Exactly solvable pieces for the SU(3) Heisenberg model on the rectangular lattice, J = (3/4, 1)

SU(3) spins, each with three colours, sit on the infinite rectangular lattice (a square lattice of coupled chains). Its 2D cell has one site (A), and A(1,0) is A shifted by (1,0) cells. Each cell's two bonds form two symmetry classes:
class 1, J₁ = 3/4: A–A(1,0) (making chains)
class 2, J₂ = 1: A–A(0,1) (making chains)
H = Σ J Pᵢⱼ counts each bond once, and Pᵢⱼ swaps two sites' colours. Bound the ground-state energy per site, e.

Decimal bounds are rounded outwards (lower ones down, upper ones up). Gaps and percentages come from the printed numbers.

Let pₖ be the mean of ⟨P⟩ over class k. The classes have 1 and 1 bonds per site, so e = (3/4)p₁ + p₂. An operator inequality on a small piece, averaged over its symmetry copies, constrains p₁ and p₂ in any state. Minimizing e under such constraints gives a lower bound. A piece's sites are numbered as listed. The sum C of all swaps within a set equals Σ (column − row) over the boxes of its Young diagram, which has at most three rows, and subsets' diagrams combine by the Littlewood–Richardson rule. Diagrams are given by row lengths, in the order of the C terms.

Single bonds allow −1 ≤ p₁, p₂ ≤ 1, so e ≥ −7/4, with the optimum p = (−1, −1).

Stars.
(a) On the three-arm star {A, A(1,0), A(0,1), A(0,−1)}, P₁₂+P₁₃+P₁₄ = C(1…4) − C(2…4) has minimum −2, at [2,1,1] [2,1] (C = −2, 0), and next −1, at [3,1] [3] (C = 2, 3). Its bonds 1–2 (class 1) and 1–3, 1–4 (class 2) give p₁ + 2p₂ ≥ −2, which the last optimum's −3 violates.
(b) On the four-arm star {A, A(1,0), A(−1,0), A(0,1), A(0,−1)}, P₁₂+P₁₃+P₁₄+P₁₅ = C(1…5) − C(2…5) has minimum −2, at [2,2,1] [2,2] (C = −2, 0) and [3,1,1] [3,1] (C = 0, 2), and next −1, at [4,1] [4] (C = 5, 6). Its bonds 1–2, 1–3 (class 1) and 1–4, 1–5 (class 2) give 2p₁ + 2p₂ ≥ −2, which the last optimum's −4 violates.
By (a) and (b), e = (1/4)(p₁ + 2p₂) + (1/4)(2p₁ + 2p₂) ≥ −1/2 − 1/2 = −1, now at p = (0, −1).

Complete multipartite pieces.
(c) On the square {A, A(1,1), A(1,0), A(0,1)} (opposite corners first), P₁₃+P₁₄+P₂₃+P₂₄ = C(1…4) − C(3,4) − C(1,2) has minimum −2, at [2,1,1] [2] [1,1] (C = −2, 1, −1) and [2,2] [2] [2] (C = 0, 1, 1), up to swapping like groups of sites, and next 0, for example at [2,1,1] [1,1] [1,1] (C = −2, −1, −1). Its bonds 1–3, 2–4 (class 1) and 1–4, 2–3 (class 2) give 2p₁ + 2p₂ ≥ −2, which the last optimum's −2 just meets.
They gain nothing, as p = (0, −1) still satisfies the one inequality kept for these pieces.

Trial states give upper bounds.
A group of n sites, antisymmetrized in n colours, has P = −1 inside. Between groups of n and m sites with s colours in common, ⟨P⟩ = s/(nm).
Colour {A, A(0,−1)} with 1,2 and {A(0,1)} with 3, and repeat by (1,1) and (1,−2). Then p₁ = (2 × 0 + 1/2)/3 = 1/6 and p₂ = (−1 + 2 × 0)/3 = −1/3, so e ≤ −5/24 < −0.2083.
Colour {A, A(0,1), A(0,−1)} with 1,2,3, and repeat by (1,1) and (1,−2). Then p₁ = 1/3 and p₂ = (2 × (−1) + 1/3)/3 = −5/9, so e ≤ −11/36 < −0.3055.
Random colours have e = 7/12, and the second state gains 8/9 on that.

Each row keeps the pieces above it, except in the last column. Gaps run from the exact fractions above to the −11/36 of the second state, relative to that gain.
pieces added | inequalities kept for these pieces (the strongest for each left side) | e ≥ | gap | e ≥ from these and single bonds
single bonds | 4 | −1.7500 | 163% | −1.7500
stars | 5 | −1.0000 | 78% | −1.0000
complete multipartite pieces | 1 | −1.0000 | 78% | −1.0000
The last column also rests on:
  for complete multipartite pieces, e = (1/4)p₂ + (3/8)(2p₁ + 2p₂) ≥ −1/4 − 3/4 = −1
Of the inequalities kept in all rows together, three aren't printed above, as no bound in the table needs them.

So −1.0000 ≤ e ≤ −0.3055. The second state leaves slack 11/9 in (a) and 14/9 in (b). Multiplied by 1/4 and 1/4, that is 44% and 56% of the gap of 25/36. With e ≤ −11/36, the inequalities above force p₁ ≤ 0.926; p₂ ≤ 0.445.

Varying J₁ alone needs no new inequality. The bound is then a broken line:
J₁ | optimal p | e ≥
0 to 1 | (0, −1) | −1
1 to 2 | (−1, 0) | −J₁